A particle in a wavy disc with the harmonics 1, 3 and 6

A hard wall follows (1.25ρ cos t, ρ sin t), with ρ = 1 + 0.2 cos t − 0.15 cos 3t − 0.02 cos 6t. Bound the lowest eigenvalue λ of the continuum −∇² inside.

Bounds, including those on the sums u and v, are rounded outwards (lower ones down, upper ones up). Percentages come from the printed bounds.

The area is 1.2893125π, so Faber–Krahn gives λ ≥ 4.485. In polar coordinates, these two sums solve −∇²ψ = k²ψ exactly, for k = 2.13 and 2.26:

u = J₀(2.13r) + 0.55 J₁(2.13r) cos θ + 0.44 J₂(2.13r) cos 2θ − 0.94 J₃(2.13r) cos 3θ + 0.88 J₄(2.13r) cos 4θ − 0.74 J₅(2.13r) cos 5θ − 7.1 J₆(2.13r) cos 6θ
v = J₀(2.26r) + 0.73 J₁(2.26r) cos θ + 0.38 J₂(2.26r) cos 2θ − 0.83 J₃(2.26r) cos 3θ + 0.73 J₄(2.26r) cos 4θ − J₅(2.26r) cos 5θ − 4.3 J₆(2.26r) cos 6θ

Along the part of the wall that symmetry doesn't repeat, with each term rounded to four decimals and left out if that gives zero:

t | r, θ | u on the wall | v on the wall
0° | 1.288, 0.0° | −0.1609 + 0.2356 + 0.2083 − 0.2463 + 0.0879 − 0.0217 − 0.0499 = 0.0530 | −0.2280 + 0.2715 + 0.1838 − 0.2431 + 0.0878 − 0.0378 − 0.0416 = −0.0074
15° | 1.342, 12.1° | −0.2088 + 0.2095 + 0.1932 − 0.2149 + 0.0666 − 0.0128 − 0.0187 = 0.0141 | −0.2713 + 0.2329 + 0.1686 − 0.2107 + 0.0662 − 0.0222 − 0.0156 = −0.0521
30° | 1.423, 24.8° | −0.2702 + 0.1636 + 0.1388 − 0.0796 − 0.0191 + 0.0186 + 0.0730 = 0.0251 | −0.3242 + 0.1691 + 0.1190 − 0.0773 − 0.0188 + 0.0320 + 0.0604 = −0.0398
45° | 1.412, 38.7° | −0.2626 + 0.1444 + 0.0470 + 0.1278 − 0.1058 + 0.0313 + 0.0505 = 0.0326 | −0.3179 + 0.1510 + 0.0404 + 0.1242 − 0.1045 + 0.0541 + 0.0419 = −0.0108
60° | 1.314, 54.2° | −0.1842 + 0.1321 − 0.0662 + 0.2442 − 0.0751 − 0.0004 − 0.0456 = 0.0048 | −0.2493 + 0.1498 − 0.0581 + 0.2403 − 0.0748 − 0.0007 − 0.0380 = −0.0308
75° | 1.179, 71.5° | −0.0544 + 0.0863 − 0.1573 + 0.1697 + 0.0181 − 0.0147 − 0.0111 = 0.0366 | −0.1271 + 0.1048 − 0.1414 + 0.1695 + 0.0183 − 0.0259 − 0.0093 = −0.0111
90° | 1.020, 90.0° | 0.1256 − 0.1714 + 0.0401 + 0.0137 = 0.0080 | 0.0527 − 0.1576 + 0.0409 + 0.0116 = −0.0524
105° | 0.858, 108.5° | 0.3241 − 0.1016 − 0.1098 − 0.0796 + 0.0059 + 0.0034 − 0.0018 = 0.0406 | 0.2593 − 0.1345 − 0.1028 − 0.0817 + 0.0061 + 0.0061 − 0.0016 = −0.0491
120° | 0.780, 125.8° | 0.4207 − 0.1851 − 0.0377 − 0.0718 − 0.0121 − 0.0024 = 0.1116 | 0.3621 − 0.2480 − 0.0355 − 0.0740 − 0.0125 + 0.0001 − 0.0020 = −0.0098
135° | 0.852, 141.3° | 0.3317 − 0.2498 + 0.0299 − 0.0415 − 0.0190 − 0.0032 + 0.0030 = 0.0511 | 0.2673 − 0.3309 + 0.0280 − 0.0426 − 0.0195 − 0.0057 + 0.0026 = −0.1008
150° | 1.010, 155.2° | 0.1379 − 0.2809 + 0.1099 + 0.0390 − 0.0062 − 0.0041 + 0.0110 = 0.0066 | 0.0653 − 0.3599 + 0.1012 + 0.0395 − 0.0063 − 0.0072 + 0.0093 = −0.1581
165° | 1.127, 167.9° | 0.0020 − 0.2796 + 0.1730 + 0.1502 + 0.0376 + 0.0059 − 0.0072 = 0.0819 | −0.0718 − 0.3462 + 0.1568 + 0.1508 + 0.0381 + 0.0104 − 0.0060 = −0.0679
180° | 1.163, 180.0° | −0.0364 − 0.2766 + 0.1948 + 0.1994 + 0.0629 + 0.0138 − 0.0284 = 0.1295 | −0.1095 − 0.3381 + 0.1756 + 0.1995 + 0.0635 + 0.0243 − 0.0239 = −0.0086

A fine grid with a bound on the second derivative proves u ≥ 0.0024 and v ≤ −0.0072 on the whole wall. As v(0) = 1, a nodal domain of v lies inside, so λ ≤ 2.26² = 5.1076. If u were negative somewhere inside, that nodal domain would have the level 2.13², and so by Faber–Krahn an area of at least 1.274π. For r ≤ 0.15, |Jₘ(x)| ≤ (x/2)ᵐ/m! gives u ≥ J₀(0.3195) − 0.095 > 0. The remaining area 1.2668125π is too small. So u is positive, and by Barta λ ≥ 2.13² = 4.5369. Linear programs for the coefficients, which must leave a margin for the gaps in the grid, give:

highest order | lower | upper | gap/upper | time
0 | 2.81 | 9.52 | 70% | 0.2 s
1 | 3.34 | 5.85 | 43% | 0.3 s
2 | 3.73 | 5.85 | 36% | 0.4 s
4 | 4.34 | 5.29 | 18% | 0.6 s
7 | 4.58 | 5.04 | 9.1% | 0.8 s
11 | 4.72 | 4.89 | 3.5% | 1.2 s
17 | 4.761 | 4.852 | 1.9% | 1.7 s

The best lower bound, 4.761, beats Faber–Krahn by 6.2%.